A lower bound on the ⁵S° energy of Po⁷⁸⁺, starting from three moments of the distance between electrons

In Po⁷⁸⁺, N = 6 electrons move around a fixed nucleus of charge Z = 84. In atomic units their nonrelativistic Hamiltonian is H = Σ h_i + Σ 1/r_ij, with h = −½∇² − Z/r and the second sum over the 15 pairs. We bound E, the lowest energy with total spin S = 2, orbital angular momentum L = 0 and odd parity, in the continuum and not just in a basis set. H conserves those and the z components of S and L, so we fix them all. States and levels of H always mean those of this sector. Working is shown rounded, but the final bounds have been verified in interval arithmetic from the exact integrals. Bounds on E are rounded outwards, and the windows between them come from the printed numbers. Some other working uses unrounded values, so its last digits may not match, and a number printed as zero may only be small.

Shells and pairs
The levels of h are −Z²/2n², which is −3528 for the K shell (1s) and −882 for the L shell (2s and 2p). Call everything orthogonal to them external, or X. There h ≥ −Z²/18 = −392.0. The lowest occupation of the shells is K²L⁴, with a one-electron energy of −(3/2)Z² = −10584. Its only ⁵S° term comes from the configuration 1s² 2s 2p³.

The mean of any function of r₁₂ in a pair state is a combination of the direct and exchange radial integrals F^k and G^k of its k-th Legendre component. For Z = 1 these are:
integral | r₁₂ | 1/r₁₂ | 1/r₁₂²
F⁰(1s,1s) | 35/16 | 5/8 | 2/3
F⁰(1s,2s) | 1007/162 | 17/81 | 0.09007
G⁰(1s,2s) | −896/19683 | 16/729 | 512/10935
F⁰(1s,2p) | 2549/486 | 59/243 | 0.08833
G¹(1s,2p) | −896/2187 | 112/2187 | 256/3645
F⁰(2s,2s) | 2167/256 | 77/512 | 4/105
F⁰(2s,2p) | 2001/256 | 83/512 | 17/420
G¹(2s,2p) | −837/256 | 45/512 | 3/56
F⁰(2p,2p) | 1815/256 | 93/512 | 11/210
F²(2p,2p) | −165/256 | 45/512 | 2/21

They scale as 1/Z, Z and Z². Here are the pair states at Z = 84, with the mean number of pairs that the ⁵S° term has in each.
pair | number | integrals | ⟨r₁₂⟩ | ⟨1/r₁₂⟩ | ⟨1/r₁₂²⟩
1s² ¹S | 1 | F⁰ | 0.02604 | 52.50 | 4704
1s2s ¹S | 1/2 | F⁰ + G⁰ | 0.07346 | 19.47 | 965.9
1s2s ³S | 3/2 | F⁰ − G⁰ | 0.07454 | 15.79 | 305.1
1s2p ¹P° | 3/2 | F⁰ + (1/3)G¹ | 0.06081 | 21.83 | 788.4
1s2p ³P° | 9/2 | F⁰ − (1/3)G¹ | 0.06406 | 18.96 | 458.1
2s² ¹S | 0 | F⁰ | 0.1008 | 12.63 | 268.8
2s2p ¹P° | 0 | F⁰ + (1/3)G¹ | 0.08008 | 16.08 | 411.6
2s2p ³P° | 3 | F⁰ − (1/3)G¹ | 0.1060 | 11.16 | 159.6
2p² ¹S | 0 | F⁰ + (2/5)F² | 0.08133 | 18.21 | 638.4
2p² ³P | 3 | F⁰ − (1/5)F² | 0.08594 | 13.78 | 235.2
2p² ¹D | 0 | F⁰ + (1/25)F² | 0.08410 | 15.55 | 396.5
The pairs 2s² ¹S and 2p² ¹S have the same symmetry. The element between them, −G¹(2s,2p)/√3, is 0.02247 for r₁₂ and −4.262 for 1/r₁₂.

The upper bound
Summed over the pairs, the repulsion is 52.50 + (1/2)·19.47 + (3/2)·15.79 + (3/2)·21.83 + (9/2)·18.96 + 3·11.16 + 3·13.78 = 278.8, so the hydrogenic state has the energy −10305.2. With Z − q in place of Z in its orbitals, it has −(3/2)(Z² − q²) + 3.319(Z − q). That is least at q = 1.11, and gives E ≤ −10307.0. Hydrogenic orbitals with the separate charges 83.6 for 1s, 82.5 for 2s and 81.4 for 2p, made orthogonal in order of n, give E ≤ −10308.3.

A first lower bound
Bazley's inequality says that 1/r₁₂ ≥ Π(Π r₁₂ Π)⁻¹Π for any projector Π on pair states. For each pair we may choose Π according to where the other electrons are, since that commutes with everything that acts on the pair. Take Π to project on the KK, KL or LL pair states, whichever makes the number of K electrons 2. The resulting Hamiltonian conserves the occupation of the shells. With two K electrons, each pair within the K and L shells keeps a repulsion of 1/⟨r₁₂⟩. The exception is 2s² ¹S with 2p² ¹S, whose 2 × 2 matrix has to be inverted. That gives them 10.57 and 13.10, with −2.922 between them. All other pairs keep nothing.

In K²L⁴ the repulsion kept is 38.40 + (1/2)·13.61 + (3/2)·13.42 + (3/2)·16.44 + (9/2)·15.61 + 3·9.432 + 3·11.64 = 223.4, which gives an energy of −10360.6. In K²L³X, the K and L electrons must have spin 3/2. Of such terms, 1s² 2s 2p² ⁴P keeps the least repulsion, 38.40 + (1/2)·13.61 + (3/2)·13.42 + 16.44 + 3·15.61 + 2·9.432 + 11.64 = 159.1. In the same way, each other occupation that occurs in the sector has a floor under its energy.
occupation | one-electron energy ≥ | lowest term | repulsion kept | floor
K²L³X | −10094.0 | 1s² 2s 2p² ⁴P | 159.1 | −9934.9
K²L²X² | −9604.0 | 1s² 2s 2p ³P° | 106.4 | −9497.6
KL⁵ | −7938.0 | – | 0 | −7938.0
KL⁴X | −7448.0 | – | 0 | −7448.0
KL³X² | −6958.0 | – | 0 | −6958.0
L⁵X | −4802.0 | – | 0 | −4802.0
L⁴X² | −4312.0 | – | 0 | −4312.0
Of the remaining occupations that symmetry doesn't rule out, K²LX³ has the lowest floor, −9048.7.
Every floor is higher, so E ≥ −10360.6.

Spending the spare energy
The other occupations have energy to spare, and we can trade it for more repulsion in the lowest one. Write V = 1/r₁₂, W = Π(Π r₁₂ Π)⁻¹Π and Q = 1 − Π. Bazley's inequality loses Δ = ΠVΠ − W. For any operator Y, expanding (1 − r₁₂Y)†V(1 − r₁₂Y) ≥ 0 gives V ≥ Y + Y† − Y†r₁₂Y. With Y = (1 − τ)W + τVΠ, that is V ≥ ΠVΠ − (1 − τ)²Δ + τ(QVΠ + ΠVQ). The last term takes the pair out of Π, and we remove it by completing a square with any κ > 0:
V ≥ ΠVΠ − (1 − τ)²Δ − τ²σ²/κ − κQ, where σ² = ΠV²Π − (ΠVΠ)².
The best τ is Δκ/(Δκ + σ²), which recovers τΔ. In return, a pair that is outside Π now attracts with strength κ. We use this only where the other electrons' shells are those of K²L⁴ less a pair in Π, with its own κ and τ for KK, KL and LL pairs, and keep Bazley's inequality elsewhere.

For example, 1s2p ³P° has Δ = 18.96 − 1/0.06406 = 3.35 and σ² = 458.1 − 18.96² = 98.5. For small κ a class of pairs recovers about κΔ²/σ². Q can be divided as well. Let a pair with both electrons external pay κ′ in place of κ. If σ′² is the share of σ² that comes from such states, then σ²/κ becomes (σ² − σ′²)/κ + σ′²/κ′. Finding σ′² takes further exact integrals, beyond the three moments. Summed over the pairs:
pairs | Δ | σ² | σ′² | Δ²/σ²
KK | 14.1 | 1948 | 1352 | 0.10
KL | 29.6 | 1289 | 478 | 0.68
LL | 11.6 | 241 | 110 | 0.56

Each other occupation pays for every pair whose removal leaves the same shells as removing a pair from K²L⁴. Its spare energy, the height of its floor above −10360.6, has to cover both that payment and the gain in the bound.
occupation | spare energy | payment
K²L³X | 425.7 | 2κ_KL + 3κ_LL
K²L²X² | 863.0 | κ′_LL
KL⁵ | 2423 | 5κ_KK + 10κ_KL
KL⁴X | 2913 | κ_KK + 4κ_KL
KL³X² | 3403 | κ′_KL
L⁵X | 5559 | 5κ_KK
L⁴X² | 6049 | κ′_KK

The occupation with the least to spare for each payment is K²L³X. A unit of its spare energy buys at first 0.68/2 = 0.34 from KL pairs or 0.56/3 = 0.19 from LL pairs, if κ′ = κ. It pays nothing for KK pairs, so only the other occupations limit κ_KK. We optimize the prices in several forms, to two digits, and note which occupation has the least left over.
form | κ_KK | κ_KL | κ_LL | κ′_KK | κ′_KL | κ′_LL | least left over | gain
all equal | 78 | 78 | 78 | 78 | 78 | 78 | K²L³X | 33.3
only KK pairs | 480 | 0 | 0 | 480 | 0 | 0 | KL⁵ | 10.9
only KK and KL pairs | 190 | 140 | 0 | 190 | 140 | 0 | KL⁵ | 30.8
only KK and LL pairs | 480 | 0 | 130 | 480 | 0 | 130 | KL⁵ | 21.0
κ′ = κ in each class | 250 | 110 | 55 | 250 | 110 | 55 | K²L³X | 38.8
all free | 250 | 110 | 49 | 6000 | 3300 | 810 | L⁴X² | 44.9

The proof
KK pairs: σ²/κ is 596/250 + 1352/6000 = 2.61, so take τ = 0.84 ≈ 14.1/(14.1 + 2.61). The loss is 0.16²·14.1 + 0.84²·2.61 = 2.20.
KL pairs: σ²/κ is 811/110 + 478/3300 = 7.52, so take τ = 0.80 ≈ 29.6/(29.6 + 7.52). The loss is 0.20²·29.6 + 0.80²·7.52 = 6.00.
LL pairs: σ²/κ is 131/49 + 110/810 = 2.81, so take τ = 0.80 ≈ 11.6/(11.6 + 2.81). The loss is 0.20²·11.6 + 0.80²·2.81 = 2.26.
So K²L⁴ keeps a repulsion of 278.8 − 10.5 = 268.3, for an energy of −10315.7. After paying, the lowest other floors are −4312.0 − 6000 = −10312.0 for L⁴X², −9497.6 − 810 = −10307.6 for K²L²X² and −9934.9 − 2·110 − 3·49 = −10301.9 for K²L³X.

Result
−10315.7 ≤ E ≤ −10308.3. The window of 7.4 is 2.7% of the hydrogenic state's repulsion, where Bazley's inequality alone left 52.3.